Bounds on the lowest ²Σu⁺ and ⁴Σu⁺ levels of LiHe₂⁴⁺ (line, R = 1 bohr)

Three electrons move in the continuum around fixed nuclei: He(1), Li and He(2) lie on a line in that order, with spacing R, where R = 1. In atomic units Ĥ = h₁ + h₂ + h₃ + 1/r₁₂ + 1/r₁₃ + 1/r₂₃, with h = −∇²/2 − 2/r_He(1) − 3/r_Li − 2/r_He(2). Energies omit the nuclear repulsion, 2·6/1 + 4/2 = 14. The point group is D∞h, of whose rotations about the z axis only multiples of 45° are used to sort the states. In each of the sectors ²Σu⁺ (transforming like z) and ⁴Σu⁺, the levels are E₀ ≤ E₁ ≤ …, with each multiplet counted once. Enclose E₀.

Bounds are rounded outwards (lower ones and ρ down, upper ones up). Percentage gaps come from the printed numbers.

The simplest bound unites the centres. With the hydrogen-like g_A = −∇²/2 − 7/r_A, h = (2/7)g_He(1) + (3/7)g_Li + (2/7)g_He(2), so dropping the repulsion and filling each g's shells gives at least −55.125 for doublets (1s² 2s) and −36.75 for quartets (1s 2s 2p). The states of h below −1.2 are counted by the eigenvalues above 1 of its Birman–Schwinger kernel. Expanding that in 1950 Sturmians, with a bound on the rest, shows that eigenvalue number 31 is at most 0.971, so there are only 30: 6×σg + 4×σu + 4×πu + 2×πg + 2×δg + δu + φu. Gaussian orbitals |i⟩ approximate those, and 2×σu + 3×σg + 2×πu + πg + δg more allow for correlation. Bounds on their residuals prove h ≥ Σ eᵢ|i⟩⟨i| − 1.2(1 − P), where P projects on all 43. These are the main ones used below, with their radius about the centre of charge, their mean inverse distance from each kind of centre (which shows where they sit) and their e:

orbital | √⟨r²⟩ | ⟨1/r_He(1)⟩ | ⟨1/r_Li⟩ | e
1σg | 0.583 | 1.05 | 2.95 | −8.563
1σu | 1.09 | 1.46 | 1.10 | −5.751
2σg | 1.25 | 1.36 | 1.36 | −4.696
1πu | 1.21 | 0.78 | 1.07 | −3.948
3σg | 1.7 | 0.72 | 0.79 | −3.012
1πg | 1.7 | 0.70 | 0.69 | −2.647
2σu | 2.2 | 0.63 | 0.63 | −2.467
1δg | 2.0 | 0.53 | 0.61 | −2.259
4σg | 2.6 | 0.54 | 0.63 | −2.108
3σu | 2.2 | 0.64 | 0.58 | −1.779
5σg | 3.2 | 0.42 | 0.42 | −1.620

Without repulsion a configuration has its bare energy, the sum of its e. Bazley's projection restores part of the repulsion: by Cauchy–Schwarz, 1/r₁₂ is at least the operator that is (Q r₁₂ Q)⁻¹ on a set Q of orbital pairs and 0 elsewhere. One use of it is to split Ĥ into pairs, as half the sum of hᵢ + hⱼ + 2/rᵢⱼ. Each term is then above −12.616 (³Σu⁺) as a triplet and −14.120 (¹Σg⁺) as a singlet. That gives (3/4)(−12.616 − 14.120) ≥ −20.052 for doublets, which have on average 3/2 pairs of each kind, and (3/2)(−12.616) ≥ −18.924 for quartets, whose three pairs are all triplets. With the three projected repulsions kept together, a state with an electron outside P is only known to lie above the other two electrons' bound plus that electron's −1.2. That is a ceiling on the bounds, at −15.533 − 1.2 = −16.733 for doublets and −13.443 − 1.2 = −14.643 for quartets. With all pairs in Q, the sectors with the lowest bounds are:

sector | lowest configuration | bare | configurations | E₀ ≥
²Σu⁺ | (1σg)² 1σu | −8.563 − 8.563 − 5.751 = −22.877 | 1454 | −19.479
²Σg⁺ | (1σg)² 2σg | −8.563 − 8.563 − 4.696 = −21.822 | 1536 | −18.484
²Πu | (1σg)² 1πu | −8.563 − 8.563 − 3.948 = −21.074 | 2267 | −17.812
²Πg | (1σg)² 1πg | −8.563 − 8.563 − 2.647 = −19.773 | 2115 | −16.984
²Δg | (1σg)² 1δg | −8.563 − 8.563 − 2.259 = −19.385 | 1712 | −16.751
⁴Σu⁺ | 1σg 1σu 2σg | −8.563 − 5.751 − 4.696 = −19.010 | 638 | −16.710
⁴Πg | 1σg 1σu 1πu | −8.563 − 5.751 − 3.948 = −18.262 | 1020 | −15.869
⁴Πu | 1σg 2σg 1πu | −8.563 − 4.696 − 3.948 = −17.207 | 1050 | −14.986
⁴Σg⁺ | 1σg 1σu 2σu | −8.563 − 5.751 − 2.467 = −16.781 | 627 | −14.932
⁴Δu | 1σg 1σu 1δg | −8.563 − 5.751 − 2.259 = −16.573 | 745 | −14.696

The next bare energies in ²Σu⁺ are (1σg)² 2σu at −19.593, 1σg 1σu 2σg at −19.010 and (1σg)² 3σu at −18.905. The next bare energies in ⁴Σu⁺ are 1σg 1σu 3σg at −17.326, 1σg 1σu 4σg at −16.422 and 1σg 1σu 5σg at −15.934. With Q limited to pairs of the lowest orbitals (66 s in all), the ceiling and the first two levels' bounds are:

orbitals | ²Σu⁺ ceiling | E₀ ≥ | E₁ ≥ | ⁴Σu⁺ ceiling | E₀ ≥ | E₁ ≥
2 | −16.956 | −19.843 | −18.227 | −14.730 | −18.227 | −16.543
3 | −16.888 | −19.746 | −18.156 | −14.700 | −16.886 | −16.513
5 | −16.878 | −19.736 | −18.146 | −14.700 | −16.886 | −16.513
8 | −16.868 | −19.717 | −18.136 | −14.699 | −16.882 | −15.608
12 | −16.853 | −19.673 | −17.433 | −14.682 | −16.833 | −15.355
18 | −16.847 | −19.661 | −17.140 | −14.679 | −16.823 | −15.329
30 | −16.839 | −19.643 | −17.123 | −14.674 | −16.809 | −15.321
36 | −16.825 | −19.607 | −17.102 | −14.666 | −16.777 | −15.288
43 | −16.733 | −19.479 | −16.989 | −14.643 | −16.710 | −15.257

For a normalized ψ of K symmetrized correlated Gaussians, λ = ⟨Ĥ⟩ is an upper bound and r = (Ĥ − λ)ψ is the residual. If λ < ρ ≤ E₁, then (Ĥ − E₀)(Ĥ − ρ) ≥ 0, which gives Temple's E₀ ≥ λ − ‖r‖²/(ρ − λ). Even with half its kinetic energy, h is certified to stay above −13.7. So with T the electrons' kinetic energy and any s > 0, Ĥ + c ≥ (T + s)/2 for c = 41.1 + s/2. Dividing the product by Ĥ + c discounts the residual's short wavelengths, and gives the weighted bound E₀ ≥ λ − μ(ρ + c)/(ρ − λ) for a certified μ ≥ 2⟨r|(T + s)⁻¹|r⟩. Both norms are rounded up far enough to cover the rounding of λ.

²Σu⁺ has ρ = −16.989, s = 10 and c = 46.1:

K | λ | ‖r‖² | μ | Temple's bound | weighted bound | seconds
2 | −18.699 | 44.6 | 0.800 | −44.8 | −32.319 | 0.2
4 | −19.087 | 37.1 | 0.390 | −36.8 | −24.499 | 0.4
8 | −19.225 | 24.2 | 0.179 | −30.1 | −21.556 | 0.9
16 | −19.304 | 19.0 | 0.0778 | −27.52 | −20.283 | 2.2
32 | −19.334 | 12.3 | 0.0249 | −24.58 | −19.644 | 7.1
64 | −19.3440 | 6.03 | 0.00621 | −21.91 | −19.4208 | 22
128 | −19.3462 | 2.64 | 0.00130 | −20.47 | −19.3623 | 78

In the last row ρ − λ = 2.3572, so the weighted bound subtracts 0.00130·29.111/2.3572 ≤ 0.0161.

⁴Σu⁺ has ρ = −15.257, s = 10 and c = 46.1:

K | λ | ‖r‖² | μ | Temple's bound | weighted bound | seconds
2 | −16.098 | 41.9 | 0.755 | −66.0 | −43.788 | 0.1
4 | −16.473 | 30.4 | 0.280 | −41.5 | −23.576 | 0.3
8 | −16.602 | 20.0 | 0.117 | −31.5 | −19.285 | 0.6
16 | −16.656 | 12.9 | 0.0442 | −25.88 | −17.631 | 1.6
32 | −16.674 | 9.21 | 0.0127 | −23.18 | −16.951 | 5.5
64 | −16.6793 | 4.31 | 0.00298 | −19.71 | −16.7440 | 23
128 | −16.6804 | 2.38 | 0.000560 | −18.36 | −16.6926 | 85

In the last row ρ − λ = 1.4234, so the weighted bound subtracts 0.000560·30.843/1.4234 ≤ 0.0122.

Here are the lower bounds together. In brackets is each one's gap to the best upper bound, relative to the ionization energy (the ion's ground energy, from a separate trial function, less this level's upper bound: −15.426 + 19.346 = 3.920 for ²Σu⁺) and the mean electron repulsion (2.249 for ⁴Σu⁺).

method | ²Σu⁺ | ⁴Σu⁺
united centres | −55.125 (913%) | −36.75 (892%)
bare | −22.877 (90%) | −19.010 (104%)
pairs | −20.052 (18%) | −18.924 (100%)
Bazley, 43 orbitals | −19.479 (3.4%) | −16.710 (1.3%)
Temple | −20.47 (29%) | −18.36 (75%)
weighted | −19.3623 (0.41%) | −16.6926 (0.54%)
E₀ ∈ | [−19.3623, −19.3462] | [−16.6926, −16.6804]

⁴Σu⁺ − ²Σu⁺ is in [2.6536, 2.6819], and the first row whose bound on ⁴Σu⁺ proves that order is "bare". Adding 14 for the centres puts ²Σu⁺ above −5.363, at least 3.859 above separated ground-state Li⁺ + He⁺ + He²⁺ (at most −(3 − 5/16)² − 2 ≤ −9.222, by a screened 1s² trial function). Adding 14 for the centres puts ⁴Σu⁺ above −2.693, at least 5.807 above separated ground-state Li²⁺ + He⁺ + He⁺ (−9/2 − 2 − 2 = −8.5). The lowest doublet is ²Σu⁺, as the same methods give ²Σg⁺ ≥ −18.484, ²Πu ≥ −17.812, ²Πg ≥ −16.984 and at least −16.751 in every other sector. The lowest quartet is ⁴Σu⁺, as the same methods give ⁴Πg ≥ −15.869, ⁴Πu ≥ −14.986, ⁴Σg⁺ ≥ −14.932 and at least −14.696 in every other sector. The last trial functions have these means, which are not bounds (Σ runs over the electrons or their pairs, and equivalent centres are averaged):

state | kinetic energy | r₁₂ | Σ1/rᵢⱼ | Σ1/r_He(1) | Σ1/r_Li
²Σu⁺ | 10.263 | 1.21 | 3.247 | 3.576 | 6.185
⁴Σu⁺ | 11.686 | 1.61 | 2.249 | 3.764 | 5.186